Temple and Lehmann bounds for a charge with two screening lengths in the s wave

In the continuum in three dimensions, H = −½∇² + V(r) in atomic units, with V(r) = −(12e^(−r) + 2e^(−4r))/r. Bound the lowest level E with ℓ = 0, using N-term polynomials in r times r e^(−15r) or in r² times r e^(−50r²) as reduced radial functions. Errors are relative to the binding energy.

Bounds are rounded outwards (lower ones down, upper ones up). Errors and the gap come from the printed numbers.

Temple's bound, E ≥ ⟨H⟩ − σ²/(ρ − ⟨H⟩) with σ² = ⟨H²⟩ − ⟨H⟩², follows from (H − E)(H − ρ) ≥ 0. It needs a ρ above ⟨H⟩ and no higher than the rest of this sector's spectrum. Interval arithmetic shows V ≥ −14/r. That Coulomb potential, a constant plus ½[−b/r] with b = 28, adds ½[−b²/(2n + 2)²] to that constant for n nodes. It therefore has its second level at ½[−(28/4)²] ≈ −24.50, so take ρ = −24.5. For reference, node counting gives −80.0615372 < E < −80.0615371. The tables give the N-term Ritz upper bound, that state's variance and Temple bound, and Lehmann's lower bound. Brackets give errors from the middle of the node count's interval.

For u = r e^(−15r), Hu/u = 15/r − 112.5 − 12e^(−r)/r − 2e^(−4r)/r. ⟨1/r⟩ = 15, ⟨e^(−r)/r⟩ = 13500/961 ≈ 14.04787 and ⟨e^(−4r)/r⟩ = 3375/289 ≈ 11.67820, so ⟨H⟩ ≈ −79.4308. The square is 225/r² − 3375/r + 12656.25 − 360e^(−r)/r² + 2700e^(−r)/r + 144e^(−2r)/r² − 60e^(−4r)/r² + 450e^(−4r)/r + 48e^(−5r)/r² + 4e^(−8r)/r², so ⟨H²⟩ ≈ 101250.000 − 50625.000 + 12656.250 − 156774.194 + 37929.240 + 60750.000 − 23823.529 + 5255.190 + 18514.286 + 1421.053 ≈ 6553.296 and σ² ≈ 244.04. Temple subtracts 244.04/54.931 ≈ 4.443.
With u normalized and ru added, the matrices of 1, H and H² are S ≈ [[1, 0.1], [0.1, 0.0133333]], H ≈ [[−79.4308, −8.49967], [−8.49967, −0.673721]] and G ≈ [[6553.3, 494.653], [494.653, 232.566]]. From the unrounded entries, Ritz's equation is λ² + 9.8589813λ − 5619.0846 ≈ 0. Lehmann's bound, the best Temple bound in the span, is the root below ρ of det(G − ρH − λ(H − ρS)), here λ² − 570.41139λ − 52091.872 ≈ 0.
N | Ritz | its σ² | its Temple bound | Lehmann
1 | −79.43 (0.79%) | 244 | −83.9 (4.8%) | −83.9 (4.8%)
2 | −80.0519 (0.012%) | 7.77 | −80.20 (0.17%) | −80.081 (0.024%)
3 | −80.061488 (0.000061%) | 0.0512 | −80.06241 (0.0011%) | −80.061621 (0.00010%)
4 | −80.06153639 (9.5×10⁻⁷%) | 0.00124 | −80.061559 (0.000027%) | −80.0615392 (2.6×10⁻⁶%)
At N = 4, the Ritz state's innermost 1% of probability carries 83% of σ², and its outermost 1% carries 3%.

For u = r e^(−50r²), Hu/u = 150 − 5000r² − 12e^(−r)/r − 2e^(−4r)/r. ⟨r²⟩ = 3/200 = 0.015, ⟨e^(−r)/r⟩ ≈ 10.3378 and ⟨e^(−4r)/r⟩ ≈ 8.04771, so ⟨H⟩ ≈ −65.1490. The square is 22500 − 1500000r² + 25000000r⁴ − 3600e^(−r)/r + 120000r e^(−r) + 144e^(−2r)/r² − 600e^(−4r)/r + 20000r e^(−4r) + 48e^(−5r)/r² + 4e^(−8r)/r², so ⟨H²⟩ ≈ 22500 − 22500 + 9375 − 37216 + 11869 + 25818 − 4829 + 1350 + 7395 + 537 ≈ 14299 and σ² ≈ 10055. Temple subtracts 10055/40.649 ≈ 247.4.
Adding r²u gives S ≈ [[1, 0.015], [0.015, 0.000375]], H ≈ [[−65.149, −0.94691], [−0.94691, −0.00470317]] and G ≈ [[14299.3, 111.116], [111.116, 3.02831]]. From the unrounded entries, Ritz's equation is λ² + 4.84513λ − 3934.87 ≈ 0. Lehmann's is λ² + 78.0525λ − 56517.3 ≈ 0.
N | Ritz | its σ² | its Temple bound | Lehmann
1 | −65.1 (19%) | 10050 | −313 (291%) | −313 (291%)
2 | −65.1 (19%) | 10380 | −321 (301%) | −280 (250%)
3 | −72.92 (8.9%) | 10170 | −283 (253%) | −213 (166%)
4 | −73.4 (8.3%) | 10700 | −293 (266%) | −207 (159%)
6 | −75.9 (5.2%) | 10900 | −288 (260%) | −185 (131%)
8 | −77.1 (3.7%) | 10840 | −284 (255%) | −173.8 (117%)
At N = 8 (1.2 s), the Ritz state's innermost 1% of probability carries 81% of σ², and its outermost 1% carries 1%.

With ρ = −24.5, the tables give at best −80.0615392 ≤ E ≤ −80.06153639, a gap of 3.5×10⁻⁶%.